Raising a lower bound a few operators at a time: one C–S σ bond and one lone pair of the methanethiolate ion with its C–S bond stretched to 2.05 Å

The methanethiolate ion (CH₃S⁻, SMILES C[S-]), with its C–S bond stretched from 1.80 to 2.05 Å. We keep 4 electrons in 3 localized RHF/def2-SVP orbitals, and freeze the other 22. Filled in the mean field: 1 = p(S), 2 = σ(C–S). Empty: 3 = σ*(C–S).

Let a_p and b_p remove an up and a down electron from orbital p, and E_pq = a_p†a_q + b_p†b_q. Then H = Σ h_pq E_pq + ½ Σ (pq|rs) (E_pq E_rs − δ_qr E_ps) is defined by these rounded integrals, with h_pq = h_qp and (pq|rs) = (qp|rs) = (rs|pq). Any others are set to zero. That can drop small repulsion integrals, apart from their mean field, which we add to h. With that and the rounding, this H is only a model of the active space. Energies are in millihartree.
h11 = −1186, h22 = −1501, h33 = −1027, h23 = 88
(11|11) = 458, (11|22) = 343, (11|33) = 365, (22|22) = 538, (22|33) = 475, (33|33) = 467
(12|12) = 17, (13|13) = 19, (23|23) = 130
(11|23) = −78, (22|23) = 53, (33|23) = 23
(12|13) = −16

E₀ is the lowest energy of this finite-basis H for N↑ = 2 up and N↓ = 2 down electrons. Write u_p = a_p†a_p and d_p = b_p†b_p for the occupations. ⟨H⟩ is linear in the moments, the expectation values of normal-ordered products, which make up the reduced density matrices (RDMs). As H is real, we can take the state to be real, so that a product and its adjoint have the same moment. We also average every state over exchanging up and down, so that ⟨d1⟩ = ⟨u1⟩ and so on. Minimizing ⟨H⟩ over all values of the moments that meet a chosen set of necessary conditions is a semidefinite program, and gives a lower bound (the variational 2-RDM method, or bootstrap).

The N-representability conditions that we impose are:
- Sum rules: ⟨(N↑ − 2)X⟩ = ⟨(N↓ − 2)X⟩ = 0, where X is 1, a_p†a_q or b_p†b_q.
- Products of occupations have the moments of some probability distribution over determinants. Any other moment has the box bounds ±0.5.
- The square O†O has ⟨O†O⟩ ≥ 0 for every real combination O of the operators in a chosen basis, so that their moment matrix ⟨A†B⟩ is positive semidefinite. It has a block for each way of changing N↑ and N↓, up to exchanging them: a†a (with b†b and 1), a†b, aa, ba, a†a†, a†b†, a and a†. Complete blocks give the P (pair), Q (hole pair) and G (particle–hole) conditions. With only two holes, Q alone would already be exact.

This H is small enough to diagonalize, so we do that first. To make a trial state, we take the main kets of the exact lowest state, and optimize and round their amplitudes. This trial state, which we don't normalize, gives an upper bound. In its kets, pq creates the singlet pair a_p†b_q† + a_q†b_p†, and pp creates a_p†b_p†.
ψ = 500|11 22⟩ − 66|11 33⟩ − 13|22 33⟩ − 4|11 23⟩
Its energy is U ≈ −3057.764, and its correlation energy, counted from its first ket, is 17.8. The orbitals hold 2.00, 1.97 and 0.04 electrons, each rounded separately. By the gap we mean U minus the lower bound, and by a gain or loss a rise or fall of the lower bound. We also solve with complete blocks beforehand, and use that bound and E₀ to judge our progress and decide when to stop.

We start with an empty basis. The bound is then −3770.

At each step we look for single operators or small groups that would rule out the current minimizer, and shortlist them, mainly by cheap estimates that use ψ. We try each candidate by solving again, and keep the one that raises the bound most per operator. Those that we show or work through are picked afterwards: the winner, and a sample that favours large gains and violations. Choices are made before rounding, and ties or very near ties are broken arbitrarily. Gains, losses and computed bounds follow from the rounded gaps, so a very small gain or loss shows as zero. Moments, matrix entries, weights and other diagnostics are each rounded from unrounded values, so they can disagree in the last digits, or show as zero when small. Numbers are computed in floating point unless they are called proved. Proved bounds are rounded outwards, and the windows between them come from the printed numbers, as do percentages. By the minimizer we mean the optimal moments, taken near their analytic centre if they aren't unique.

The dual solution is a certificate: it writes ⟨H⟩ as the bound plus nonnegative terms, such as weighted squares. A term's slack is its value in ψ, so the slacks add up to the gap and show where the bound, or ψ, falls short. In a tight certificate, an operator's square can therefore have a large weight only if the operator nearly annihilates ψ. A certificate's split into squares isn't unique, so squares that we quote in different places can come from different splits.

Step 1. The gap is 712. We try 22 candidates, and show 9.
(a) The minimizer has ⟨d1a2†a3⟩ = 0.5 (−0.01 in ψ; coefficient −312 in ⟨H⟩, counting every term with this moment), ⟨d2a2†a3⟩ = −0.5 (−0.01 in ψ; coefficient 212 in ⟨H⟩), ⟨u1⟩ = 1, ⟨u2⟩ = 1, ⟨u3⟩ = 0, ⟨u1u2⟩ = 1 and ⟨u2u3⟩ = 0. For O = b2†b3 − 0.7 u1 + 0.7 u2,
⟨O†O⟩ = [⟨u3⟩ − ⟨u2u3⟩] + 0.49⟨u1⟩ + 0.49⟨u2⟩ − 1.4⟨d1a2†a3⟩ + 1.4⟨d2a2†a3⟩ − 0.98⟨u1u2⟩ = 0.00 + 0.49 + 0.49 − 0.70 − 0.70 − 0.98 = −1.40, against 0.02 in ψ.
Adding u1, u2 and b2†b3 would constrain ⟨d1a2†a3⟩ and ⟨d2a2†a3⟩, whose box-bound terms have slack 132 + 130 = 262. They gain 262.
(b) The minimizer has ⟨a2†a3⟩ = −0.25 (−0.01 in ψ; coefficient 352 in ⟨H⟩), ⟨u1d2⟩ = 1 and ⟨u1d3⟩ = 0. For O = a1†b2 + a1†b3,
⟨O†O⟩ = [⟨u2⟩ − ⟨u1d2⟩] + [⟨u3⟩ − ⟨u1d3⟩] + 2[⟨a2†a3⟩ − ⟨d1a2†a3⟩] = 0.00 + 0.00 − 1.50 = −1.50, against less than 0.01 in ψ.
Adding a1†b2 and a1†b3 would constrain ⟨d1a2†a3⟩, whose box-bound term has slack 132. They gain 274.
Gains from other candidates: a2†a3, d1 and d2 → 262; a2†b2 and a3†b3 → 130; b3a2 and b2a3 → 130; a1†b2† and a1†b3† → 274; a1†b2†, a1†b3† and a2†b1† → 323; a1†b2†, a2†b1† and a3†b1† → 323; a2†b1† and a3†b1† → 274.
We keep a1†b2 and a1†b3. Since a1†b2 puts an electron into the nearly full p(S), it nearly annihilates ψ, and its square averages to only 0.0007 there. The new certificate has a1†b2 in the square of a1†b3 + 0.98 a1†b2, with weight 264.

Step 2. The gap is 438. We try 22 candidates, and show 11.
(a) The minimizer has ⟨a2†b3†b2a3⟩ = −0.5 (0.00 in ψ; coefficient 260 in ⟨H⟩), ⟨u3⟩ = 0 and ⟨u2u3⟩ = 0. For O = a2†a3 + b2†b3,
⟨O†O⟩ = 2[⟨u3⟩ − ⟨u2u3⟩] + 2⟨a2†b3†b2a3⟩ = 0.00 − 1.00 = −1.00, against 0.03 in ψ.
Adding a2†a3 and b2†b3 would constrain ⟨a2†b3†b2a3⟩, whose box-bound term has slack 130. They gain 130.
(b) The minimizer has ⟨d3a2†a3⟩ = 0.5 (0.00 in ψ; coefficient 92 in ⟨H⟩), ⟨u2⟩ = 1 and ⟨a2†b2†b3a3⟩ = −0.5. For O = b2†b3 + 0.9 a2†a3 − 0.9 u3 + 0.5 b3†b2,
⟨O†O⟩ = 1.81[⟨u3⟩ − ⟨u2u3⟩] + 0.81⟨u3⟩ + 0.25[⟨u2⟩ − ⟨u2u3⟩] + 1.8⟨a2†b3†b2a3⟩ − 2.7⟨d3a2†a3⟩ + 0.9⟨a2†b2†b3a3⟩ = 0.00 + 0.00 + 0.25 − 0.90 − 1.35 − 0.45 = −2.45, against 0.17 in ψ.
Adding a2†a3, u3, b2†b3 and b3†b2 would constrain ⟨a2†b3†b2a3⟩, ⟨a2†b2†b3a3⟩ and ⟨d3a2†a3⟩, whose box-bound terms have slack 130 + 96 + 58 = 284. They gain 298.
Gains from other candidates: a2†a3, u3 and b2†b3 → 188; a1†b1, a2†b2, a2†b3 and a3†b3 → 256; a2†b1 → 49; a2†b2, a2†b3 and a3†b3 → 188; a3†b1 → 31; b1a1, b3a2, b2a3 and b3a3 → 144; b3a2 and b2a3 → 92; a1†b1†, a2†b3† and a3†b2† → 162; a2†b3† and a3†b2† → 130.
We keep a2†a3, u3, b2†b3 and b3†b2. To see why a2†a3 and b3†b2 go together, note that a2†a3|11 33⟩ = b3†b2|11 22⟩. These kets have amplitudes −66 and 500 in ψ, so they cancel in a2†a3 + 0.13 b3†b2. Its square averages to 0.00007 in ψ, against 0.017 for a2†a3 alone. The new certificate has b3†b2 in the square of a2†a3 − 0.22 u3 + 0.15 b2†b3 + 0.15 b3†b2, with weight 863, and its cross terms with b3†b2 supply all of the coefficient 260 of ⟨a2†b2†b3a3⟩ in ⟨H⟩.

In tables, O combines the new operators, and perhaps some already in the basis, so that its square has a negative average at the minimizer.

Step 3. The gap is 139.8. We try 22 candidates, and show 9.
The minimizer has ⟨a1†b1†b3a2⟩ = 0.5 (0.00 in ψ; coefficient −64 in ⟨H⟩), ⟨u1⟩ = 1, ⟨u2⟩ = 0.98, ⟨u1d2⟩ = 0.98 and ⟨u1d3⟩ = 0.02. For O = a1†b2 + 0.4 a3†b1,
⟨O†O⟩ = [⟨u2⟩ − ⟨u1d2⟩] + 0.16[⟨u1⟩ − ⟨u1d3⟩] − 0.8⟨a1†b1†b3a2⟩ = 0.00 + 0.16 − 0.40 = −0.24, against 0.16 in ψ.
Adding a3†b1 would constrain ⟨a1†b1†b3a2⟩ and ⟨a1†b1†b3a3⟩, whose box-bound terms have slack 32 + 18 = 50. It gains 29.9.
Other candidates:
add | O | ⟨O†O⟩ | in ψ | gain
a1†a3, b1†b2 | a1†a3 − b1†b2 | −1.0 | <0.01 | 32.0
a1†a3, b2†b1 | a1†a3 − b2†b1 | −1.0 | 0.02 | 31.7
a1†a3, b2†b1, b3†b1 | a1†a3 − b2†b1 + 0.6 b3†b1 | −1.8 | 0.33 | 47.4
a2†a1, b1†b3 | a2†a1 − b1†b3 | −1.0 | 0.02 | 31.7
a3†a2 | u3 + 0.4 a3†a2 | −0.21 | 0.17 | 1.5
a2†b1 | a1†b2 − a2†b1 | −1.0 | 0.02 | 48.4
a2†b1, a3†b1 | a1†b2 − a2†b1 + 0.6 a3†b1 | −1.8 | 0.37 | 67.7
a1†b3†, a2†b1† | a1†b3† − a2†b1† | −1.0 | 0 | 32.0
We keep a2†b1, which moves an electron from p(S) to σ(C–S) and flips its spin. Since a2†b1 puts an electron into the nearly full σ(C–S), it nearly annihilates ψ, and its square averages to only 0.017 there. The new certificate has a2†b1 in the square of a1†b3 + 0.86 a2†b1 − 0.53 a1†b2, with weight 37, and its cross terms with a2†b1 supply all of the coefficient −64 of ⟨a1†b1†b3a2⟩ in ⟨H⟩.

Step 4. The gap is 91.4. We try 22 candidates, and show 8.
Slack in each block or other part of the certificate, leaving out any that rounds to zero: box bounds 88, determinants 1, a†a 1, a†b 1.
Terms with most slack, taking at most one from each block: 64(0.5 − ⟨a1†b2†b1a3⟩) has 32; 38(0.5 + ⟨a1†b3†b1a3⟩) has 19; 38(0.5 + ⟨a1†b1†b3a3⟩) has 18.
The minimizer has ⟨u1a2†a3⟩ = −0.47 (−0.01 in ψ; coefficient −248 in ⟨H⟩), ⟨d1a2†a3⟩ = −0.46 (−0.01 in ψ; coefficient −312 in ⟨H⟩), ⟨u1⟩ = 0.99, ⟨u3⟩ = 0.03, ⟨u2u3⟩ = 0.01 and ⟨a2†b3†b2a3⟩ = 0.00. For O = a2†a3 + b2†b3 + 0.7 d1,
⟨O†O⟩ = 2[⟨u3⟩ − ⟨u2u3⟩] + 0.49⟨u1⟩ + 2⟨a2†b3†b2a3⟩ + 1.4⟨d1a2†a3⟩ + 1.4⟨u1a2†a3⟩ = 0.04 + 0.49 + 0.00 − 0.64 − 0.66 = −0.77, against 0.51 in ψ.
Adding d1 gains 1.8.
Other candidates:
add | O | ⟨O†O⟩ | in ψ | gain
1 | a2†a3 + b2†b3 + 0.7 | −0.78 | 0.51 | 1.9
u1 | a2†a3 + b2†b3 + 0.7 u1 | −0.78 | 0.51 | 1.9
u2 | b2†b3 + 0.9 a2†a3 + 0.7 u2 | −0.77 | 0.49 | 1.9
a1†b1, a2†b2, a2†b3 | a1†b1 − 0.7 a2†b2 + 0.7 a2†b3 | −1.4 | 0.01 | 49.7
a3†b1 | a1†b3 − 0.4 a3†b1 | −0.24 | 0.14 | 19.3
a1†b2†, a1†b3†, a3†b1† | a3†b1† − 0.7 a1†b2† + 0.7 a1†b3† | −1.4 | 0 | 51.3
a1†b3†, a2†b1†, a3†b1† | a1†b3† − 0.7 a2†b1† + 0.7 a3†b1† | −1.4 | 0 | 51.3
We keep a3†b1, which moves an electron from p(S) to σ*(C–S) and flips its spin. Note that a1†b3|22 33⟩ = −a3†b1|11 22⟩. These kets have amplitudes −13 and 500 in ψ, so they cancel in a1†b3 − 0.026 a3†b1. Its square averages to less than 0.0000001 in ψ, against 0.00066 for a1†b3 alone. The new certificate has a3†b1 in the square of a1†b3 + 0.76 a1†b2 + 0.11 a2†b1 − 0.05 a3†b1, with weight 358, and its cross terms with a3†b1 supply all of the coefficient 38 of ⟨a1†b1†b3a3⟩ in ⟨H⟩.

Step 5. The gap is 72.1. We try 22 candidates, and show 12.
(a) The minimizer has ⟨a1†b2†b1a3⟩ = 0.5 (0.00 in ψ; coefficient −64 in ⟨H⟩), ⟨a1†b3†b1a3⟩ = −0.5 (0.00 in ψ; coefficient 38 in ⟨H⟩), ⟨u1⟩ = 0.98, ⟨u2⟩ = 0.98, ⟨u3⟩ = 0.04, ⟨u1d2⟩ = 0.96, ⟨u1d3⟩ = 0.02, ⟨a2†a3⟩ = 0.01 and ⟨d1a2†a3⟩ = 0.03. For O = a3†b1† − 0.7 a1†b2† + 0.7 a1†b3†,
⟨O†O⟩ = 1.49[1 − ⟨u1⟩ − ⟨u3⟩ + ⟨u1d3⟩] + 0.49[1 − ⟨u1⟩ − ⟨u2⟩ + ⟨u1d2⟩] − 1.4⟨a1†b2†b1a3⟩ + 1.4⟨a1†b3†b1a3⟩ − 0.98[⟨d1a2†a3⟩ − ⟨a2†a3⟩] = 0.00 + 0.00 − 0.70 − 0.70 − 0.02 = −1.42, against 0 in ψ.
Adding a1†b2†, a1†b3† and a3†b1† would constrain ⟨a1†b2†b1a3⟩ and ⟨a1†b3†b1a3⟩, whose box-bound terms have slack 32 + 19 = 51. They gain 51.6.
(b) For O = a1†b3† + a3†b1†,
⟨O†O⟩ = 2[1 − ⟨u1⟩ − ⟨u3⟩ + ⟨u1d3⟩] + 2⟨a1†b3†b1a3⟩ = 0.00 − 1.00 = −1.00, against 0 in ψ.
Adding a1†b3† and a3†b1† would constrain ⟨a1†b3†b1a3⟩, whose box-bound term has slack 19. They gain 19.0.
Gains from other candidates: a1†a2, a1†a3 and b1†b3 → 46.7; a1†a2, b1†b2 and b1†b3 → 45.0; a1†a2 and b1†b3 → 29.0; a1†a3 and b1†b2 → 29.0; a1†a3, b1†b2 and b1†b3 → 46.7; a1†b1 and a2†b3 → 32.0; a1†b2† and a2†b1† → 17.0; a1†b2† and a3†b1† → 32.0; a1†b3† and a2†b1† → 32.0; a1†b3†, a2†b1† and a3†b1† → 51.6.
We keep a1†b2†, a1†b3† and a3†b1†.

Step 6. The gap is 20.45. We try 19 candidates, and show 7.
Slack by part: box bounds 17.0, determinants 1.0, a†a 1.5, a†b 1.0.
(a) The minimizer has ⟨a1†b2†b1a2⟩ = −0.5 (0.00 in ψ; coefficient 34 in ⟨H⟩), ⟨u2⟩ = 0.98 and ⟨u1u2⟩ = 0.97. For O = a1†a2 + b1†b2,
⟨O†O⟩ = 2[⟨u2⟩ − ⟨u1u2⟩] + 2⟨a1†b2†b1a2⟩ = 0.02 − 1.00 = −0.98, against less than 0.01 in ψ.
Adding a1†a2 and b1†b2 would constrain ⟨a1†b2†b1a2⟩, whose box-bound term has slack 17.0. They gain 16.70, though neither helps alone.
(b) The minimizer has ⟨u1⟩ = 0.99 and ⟨u1d2⟩ = 0.98. For O = a1†b2† + a2†b1†,
⟨O†O⟩ = 2[1 − ⟨u1⟩ − ⟨u2⟩ + ⟨u1d2⟩] + 2⟨a1†b2†b1a2⟩ = 0.02 − 1.00 = −0.98, against 0 in ψ.
Adding a2†b1† would constrain ⟨a1†b2†b1a2⟩, whose box-bound term has slack 17.0. It gains 17.01.
Gains from other candidates: a2†a1 and b2†b1 → 16.21; a3†a2 → 0.30; a1†b1 and a2†b2 → 16.56; b2a2, b3a2 and b3a3 → 0.90; b2a2, b2a3 and b3a3 → 0.90.
We keep a2†b1†, which puts a pair into p(S) and σ(C–S). The new certificate has a2†b1† in the square of a3†b1† − 0.7 a2†b1† − 0.57 a1†b2† + 0.54 a1†b3†, with weight 43, and its cross terms with a2†b1† supply all of the coefficient 34 of ⟨a1†b2†b1a2⟩ in ⟨H⟩.

If a square averages to −v at the minimizer, forcing it up to zero should raise the bound by about kv²/2, where k is its stiffness. A new operator often gains more than that, since it allows other squares too. One extra solve gives the stiffness of every square: 1/k = gᵀ(∇²Φ)⁻¹g, where g is the gradient of that average with respect to the independent moments, and Φ = −μ Σ log det is the interior-point solver's barrier, summed over the blocks and scalar inequalities, at the central path's point with μ = gap/200. These estimates can be a poor guide, so we leave them out at steps where box bounds account for much of the gap, and out of a step's table, or its set of worked examples, if that has an estimate far above the gap.

Step 7. The gap is 3.44. We try 22 candidates, and show 9.
add | lowest eigenvector of the enlarged matrix | eigenvalue −v | eigenvector's square in ψ | k | kv²/2 | gain
1 | 0.9 a2†a3 + 0.3 b2†b3 − 0.2 u3 − 0.1 + … | −0.0083 | 0.015 | 510 | 0.02 | 0.06
a3†a2 | 0.8 b2†b3 − 0.6 u3 + 0.2 a3†a2 + … | −0.022 | 0.0092 | 900 | 0.22 | 0.30
d1 | 0.9 a2†a3 + 0.3 b2†b3 − 0.2 u3 − 0.1 d1 + … | −0.0090 | 0.016 | 480 | 0.02 | 0.06
d3 | 0.8 a2†a3 − 0.6 d3 + 0.2 b3†b2 + 0.1 u3 + … | −0.023 | 0.0070 | 900 | 0.24 | 0.31
a2†b3, a3†b2 | a2†b3 − 0.1 a3†b2 | −0.016 | 0.0003 | 12000 | 1.5 | 0.74
b2a2, b3a2, b3a3 | 0.8 b3a3 − 0.5 b3a2 + 0.2 b2a2 | −0.027 | 0.0025 | 1300 | 0.47 | 0.95
b2a2, b2a3, b3a3 | 0.8 b3a3 − 0.5 b2a3 + 0.2 b2a2 | −0.027 | 0.0025 | 1300 | 0.47 | 0.95
a2†b2†, a2†b3†, a3†b3† | 0.9 a2†b2† + 0.5 a2†b3† + 0.2 a3†b3† | −0.039 | 0.0017 | 1200 | 0.91 | 2.48
a2†b2†, a3†b2†, a3†b3† | 0.9 a2†b2† + 0.5 a3†b2† + 0.2 a3†b3† | −0.039 | 0.0017 | 1200 | 0.91 | 2.48
We keep a2†b2†, a2†b3† and a3†b3†. Note that a2†b2†|11 33⟩ = a3†b3†|11 22⟩. These kets have amplitudes −66 and 500 in ψ, so they cancel in a2†b2† + 0.13 a3†b3†. Its square averages to less than 0.00001 in ψ, against 0.017 for a2†b2† alone. The new certificate has a3†b3† in the square of a2†b2† + 0.14 a3†b3† + …, with weight 353, and its cross terms with a3†b3† supply 98 of the coefficient 260 of ⟨a2†b2†b3a3⟩ in ⟨H⟩.

Step 8. The gap is 0.961. We try 15 candidates, and show 7.
Slack by part: a†a 0.59, a†b 0.29, a†b† 0.08.
(a) The minimizer has ⟨a2†b3†b2a3⟩ = −0.004 (0.000 in ψ; coefficient 260 in ⟨H⟩) and ⟨u3⟩ = 0.0211 (0.0178 in ψ). For A = a2†b3† and B = a3†b2†,
⟨A†A⟩ = 1 − ⟨u2⟩ − ⟨u3⟩ + ⟨u2d3⟩ = 0.001
⟨A†B⟩ = ⟨a2†b3†b2a3⟩ = −0.0043, ⟨B†B⟩ = 1 − ⟨u2⟩ − ⟨u3⟩ + ⟨u2d3⟩ = 0.001
So O = A + B has ⟨O†O⟩ = −0.0066, against 0.00025 in ψ.
Adding a3†b2† would give the enlarged matrix the lowest eigenvalue −0.0048, whose eigenvector's square has stiffness 51000, which suggests a gain of 0.59. It gains 0.698.
(b) The minimizer has ⟨a1†b1†b2a2⟩ = −0.004 (0.003 in ψ; coefficient 34 in ⟨H⟩). For A = a1†b1†, B = a2†b2† and C = a3†b3†,
⟨A†A⟩ = 1 − 2⟨u1⟩ + ⟨u1d1⟩ = 0.001
⟨A†B⟩ = ⟨a1†b1†b2a2⟩ = −0.004, ⟨B†B⟩ = 1 − 2⟨u2⟩ + ⟨u2d2⟩ = 0.019
⟨A†C⟩ = ⟨a1†b1†b3a3⟩ = −0.032, ⟨B†C⟩ = ⟨a2†b2†b3a3⟩ = −0.136, ⟨C†C⟩ = 1 − 2⟨u3⟩ + ⟨u3d3⟩ = 0.98
So O = A + B + 0.2C has ⟨O†O⟩ = −0.016, against 0.0017 in ψ.
Adding a1†b1† would give eigenvalue −0.0085 and stiffness 16000, so we expect 0.58. It gains 0.312.
Gains from other candidates: a3†a2 → 0.649; d3 → 0.233; a2†b2, a2†b3 and a3†b3 → 0.698; b2a2, b3a2 and b2a3 → 0.326; b3a2 and b2a3 → 0.247.
We keep a3†b2†, which puts a pair into σ(C–S) and σ*(C–S).

Step 9. The gap is 0.263. We try 1 candidate.
Slack by part: a†b 0.259, a†b† 0.004.
Terms with most slack: the square of a1†b3 − 0.56 a1†b2 + 0.14 a2†b1 − 0.03 a3†b1 with weight 220 has 0.24.
The minimizer has ⟨a1†b1†b2a2⟩ = −0.004 (0.003 in ψ; coefficient 34 in ⟨H⟩). For A = a1†b1†, B = a2†b2† and C = a3†b3†,
⟨A†A⟩ = 1 − 2⟨u1⟩ + ⟨u1d1⟩ = 0.001
⟨A†B⟩ = ⟨a1†b1†b2a2⟩ = −0.004, ⟨B†B⟩ = 1 − 2⟨u2⟩ + ⟨u2d2⟩ = 0.018
⟨A†C⟩ = ⟨a1†b1†b3a3⟩ = −0.032, ⟨B†C⟩ = ⟨a2†b2†b3a3⟩ = −0.131, ⟨C†C⟩ = 1 − 2⟨u3⟩ + ⟨u3d3⟩ = 0.98
So O = A + B + 0.2C has ⟨O†O⟩ = −0.015, against 0.0017 in ψ.
Adding a1†b1† would give eigenvalue −0.0084 and stiffness 18000, so we expect 0.64, except that a gain can't exceed the gap. It gains 0.262.
We keep a1†b1†, which puts a pair into p(S). Note that a1†b1†|22 33⟩ = a3†b3†|11 22⟩. These kets have amplitudes −13 and 500 in ψ, so they cancel in a1†b1† + 0.026 a3†b3†. Its square averages to 0 in ψ, against 0.00066 for a1†b1† alone. The new certificate has a1†b1† in the square of a1†b1† + 0.09 a2†b2† + 0.04 a3†b3† − 0.04 a2†b3† + …, with weight 370, and its cross terms with a1†b1† supply 28 of the coefficient 38 of ⟨a1†b1†b3a3⟩ in ⟨H⟩.

With 17 operators added, the bound is −3057.765 and the gap is 0.001. We stop here, because little is left to gain in this way.

Completing every block, which gives all of P, Q and G, would leave a gap of 0.001. Adding the T1 and T2 conditions as well, ⟨O†O + OO†⟩ ≥ 0 for every cubic O, would leave 0.001.

For a proof in whole numbers, we take the conditions that we chose, and leave out operators or split blocks wherever that loses little. We then search for whole numbers near their sum-of-squares certificate for 20⟨H⟩, by lattice reduction and simulated annealing. Each Gram matrix Z below is given by its lower triangle. It is positive semidefinite, since in Gaussian elimination every pivot is positive, and so Σ Z_AB ⟨A†B⟩ ≥ 0.

a2†b2†: 19561
a1†b1†: 340 12718
a2†b3†: 600 −308 9105
a3†b2†: 560 −332 2600 9102
a3†b3†: 2600 380 0 −40 356
Pivots: 19561, 12712, 9079, 8347, 0.17

a2†b1†: 9208
a1†b2†: 340 9171
a3†b1†: −2051 −321 3310
a1†b3†: −319 −2029 380 3292
Pivots: 9208, 9158, 2847, 2814

Sum rules: (N↑ − 2)(−4960 a2†a3 + 1920 b2†b3)
Subtract the averages of all these from 20⟨H⟩. For example, these coefficients of 20⟨H⟩ split as follows:
⟨a2†a3⟩: 7040 = 5920 (a†b†) + 1120 (sum rules)
⟨u1a2†a3⟩: −4960 = −4960 (sum rules)
⟨d1a2†a3⟩: −6240 = −8160 (a†b†) + 1920 (sum rules)
⟨d2a2†a3⟩: 4240 = 2320 (a†b†) + 1920 (sum rules)
⟨a2†b2†b3a3⟩: 5200 = 5200 (a†b†)
The part of the remainder that has only occupations is −75823 + 2977⟨u1⟩ + 15668⟨u2⟩ − 15559⟨u3⟩ + 13040⟨u1u2⟩ + 13840⟨u1u3⟩ − 3558⟨u1d1⟩ − 4659⟨u1d2⟩ + 7998⟨u1d3⟩ + 13800⟨u2u3⟩ − 8801⟨u2d2⟩ + 793⟨u2d3⟩ + 8984⟨u3d3⟩.
Its values on determinants, each averaged with its image under the exchange of up and down, are −61156 on u1u2d1d2, −61141 on u1u3d1d3, −60938 on u2u3d2d3, −60843.5 on u1u2d1d3, −59761 on u1u2d2d3 and −57189.5 on u1u3d2d3.
Every other moment cancels.
So E₀ ≥ −61156/20. The computed bound was −3057.765, so this shorter proof gives up 0.035.

With the trial state, we have proved −3057.800 ≤ E₀ ≤ −3057.764, a window of 0.036, or 0.20% of ψ's correlation energy. Our earlier diagonalization gave E₀ ≈ −3057.766, so the lower bound is off by 0.034 and the upper by 0.002.